A quantum dot of 15 unit cubes in two layers

Layer 1:
· A · ·
B C · ·
D E F G
H I · ·

Layer 2:
· · · ·
J K · ·
L M N O
· · · ·

Layers are stacked along z, with x to the right and y up the page. Bound the lowest eigenvalue λ of the continuum −∇² in the union of A to O, with ψ = 0 on its surface. Where is the coarse lower bound's slack?

Bounds are rounded outwards (lower ones down, upper ones up). Gaps come from the printed bounds.

Enlarging the dot lowers λ, so the enclosing 4×4×2 box gives λ ≥ π²(1/16 + 1/16 + 1/4) ≥ 3.701. The ball of the same volume 15, with a radius just under 1.5300, lies lower too (Faber–Krahn), so λ ≥ π²/1.5300² ≥ 4.216. Along a wall-to-wall chord of length ℓ, the kinetic energy is at least π²/ℓ² per unit probability. Summed over the axis-parallel chords through a point, 1/ℓ² is 1/16 + 1/16 + 1/4 = 3/8 in E; 1/16 + 1/9 + 1/4 = 61/144 in D; 1/16 + 1/4 + 1/4 = 9/16 in C, L and M; 1/9 + 1/4 + 1/4 = 11/18 in B; 1/4 + 1/4 + 1/4 = 3/4 in J and K; 1/16 + 1/4 + 1 = 21/16 in F, G, I, N and O; and no less in A and H. So λ ≥ 3π²/8 ≥ 3.701.

A plane section, which costs at least its own lowest level (certified separately), can replace two of the chords. Each cube then pays for its section and for the chord normal to it.

normal | sections and their lower bounds | a cheapest cube | λ ≥
x | ACEIKM 4.48; BDHJL 4.69; FN, GO 12.33 | E: 4.48 + π²/16 | 5.09
y | DEFGLMNO 3.08; BCJK 4.93; HI 12.33; A 19.73 | E: 3.08 + π²/16 | 3.69
z | ABCDEFGHI 3.20; JKLMNO 4.69 | B: 3.20 + π²/4 | 5.66

The inscribed 2×2×2 box BCDEJKLM gives λ ≤ 3π²/4 ≤ 7.403. A better trial state mixes the normalized ground states of three boxes, each extended by zero: u₁ on BCDEJKLM (2×2×2, level 7.403), u₂ on DEFGLMNO (4×1×2, level 12.96) and u₃ on BCDEHI (2×3×1, level 13.44). Where they overlap, (∫uᵢuⱼ, ∫∇uᵢ·∇uⱼ) is (0.360, 2.00) for u₁u₂; (0.486, 2.94) for u₁u₃; (0.258, 1.08) for u₂u₃. These are rounded to the safe side, and ψ = 10u₁ + u₂ + u₃ has ∫ψ² ≥ 119.436 and ∫|∇ψ|² ≤ 867.66, so λ ≤ 7.265.

Hersch's method gives each shared face its own number p, and adds p∫ψ² over that face to the energy on one side and −p∫ψ² on the other, which changes nothing in total. Each cube then separates into intervals with these Robin coefficients at their ends (∞ at walls), and λ is at least the lowest cube's level. The table gives each interval's two coefficients and its ground state, with rounded constants and coordinates measured within the cube, and adds up the exact levels, each rounded down.

cube | x ends: ground state | y | z | level ≥
A | (∞, ∞): sin(πx) | (−3.6, ∞): sinh(3.59(1−y)) | (∞, ∞): sin(πz) | 9.86 − 12.93 + 9.86 = 6.79
B | (∞, −0.3): sin(1.35x) | (−0.1, ∞): sin(1.50(1−y)) | (∞, 0): sin(πz/2) | 1.82 + 2.26 + 2.46 = 6.54
C | (0.3, ∞): sin(1.74(1−x)) | (−0.4, 3.6): sin(0.909(1−y) + 0.25) | (∞, 0.1): sin(1.63z) | 3.03 + 0.82 + 2.66 = 6.51
D | (∞, −0.1): sin(1.50x) | (2.2, 0.1): sin(1.17y + 0.49) | (∞, 0.3): sin(1.74z) | 2.26 + 1.36 + 3.03 = 6.65
E | (0.1, 2.4): sin(1.19(1−x) + 0.46) | (2.6, 0.4): sin(1.37y + 0.48) | (∞, 0.4): sin(1.79z) | 1.42 + 1.87 + 3.20 = 6.49
F | (−2.4, 2.4): exp(−2.4x) | (∞, ∞): sin(πy) | (∞, 0.2): sin(1.69z) | −5.76 + 9.86 + 2.85 = 6.95
G | (−2.4, ∞): sinh(2.36(1−x)) | (∞, ∞): sin(πy) | (∞, 0): sin(πz/2) | −5.56 + 9.86 + 2.46 = 6.76
H | (∞, −0.5): sin(1.17x) | (∞, −2.2): sinh(2.14y) | (∞, ∞): sin(πz) | 1.35 − 4.58 + 9.86 = 6.63
I | (0.5, ∞): sin(1.84(1−x)) | (∞, −2.6): sinh(2.57y) | (∞, ∞): sin(πz) | 3.37 − 6.61 + 9.86 = 6.62
J | (∞, −0.3): sin(1.35x) | (−0.1, ∞): sin(1.50(1−y)) | (0, ∞): cos(πz/2) | 1.82 + 2.26 + 2.46 = 6.54
K | (0.3, ∞): sin(1.74(1−x)) | (−0.5, ∞): sin(1.17(1−y)) | (−0.1, ∞): sin(1.50(1−z)) | 3.03 + 1.35 + 2.26 = 6.64
L | (∞, −0.2): sin(1.43x) | (∞, 0.1): sin(1.63y) | (−0.3, ∞): sin(1.35(1−z)) | 2.05 + 2.66 + 1.82 = 6.53
M | (0.2, 2.3): sin(1.24(1−x) + 0.49) | (∞, 0.5): sin(1.84y) | (−0.4, ∞): sin(1.26(1−z)) | 1.53 + 3.37 + 1.59 = 6.49
N | (−2.3, 2.4): sinh(2.30(1−x) + 1.9) | (∞, ∞): sin(πy) | (−0.2, ∞): sin(1.43(1−z)) | −5.29 + 9.86 + 2.05 = 6.62
O | (−2.4, ∞): sinh(2.36(1−x)) | (∞, ∞): sin(πy) | (0, ∞): cos(πz/2) | −5.56 + 9.86 + 2.46 = 6.76

Hence λ ≥ 6.49, set by E and M, which beats the planes' 5.66. Subdividing tightens this. Each row below uses the optimal p on its grid for the lower bound, and Rayleigh–Ritz with piecewise triquadratic functions for the upper one. Graded parts grow as 1:3:5 from both ends.

parts per side | numbers p | functions | lower | upper | gap/upper | time
1 | 22 | 47 | 6.56 | 6.98 | 6.0% | 10 ms
2 equal | 268 | 631 | 6.66 | 6.89 | 3.3% | 50 ms
4 equal | 2512 | 6287 | 6.75 | 6.87 | 1.7% | 0.6 s
4 graded | 2512 | 6287 | 6.787 | 6.859 | 1.0% | 0.7 s
6 graded | 8892 | 22727 | 6.817 | 6.854 | 0.54% | 7.4 s

With undivided cubes, the best p makes all 15 levels equal, and their Lagrange multipliers act as probabilities. On the best trial state the 15 inequalities have a total slack of 6.854 − 6.56 ≈ 0.29. The shares, uncertified, are:

cube | multiplier | trial probability | slack
E | 19.6% | 18.0% | 38.1%
M | 15.0% | 14.3% | 18.1%
D | 12.6% | 13.1% | 14.4%
C | 11.6% | 12.0% | 12.9%
K | 10.3% | 10.7% | 3.1%
L | 9.5% | 10.5% | 2.1%
B | 8.7% | 9.9% | 1.0%
J | 8.5% | 9.3% | 0.3%
F | 1.1% | 0.6% | 1.8%
I | 1.1% | 0.6% | 3.0%
N | 1.0% | 0.5% | 1.8%
H | 0.8% | 0.4% | 1.8%
A | 0.2% | 0.1% | 1.6%
the other two together | <0.1% | <0.1% | <0.1%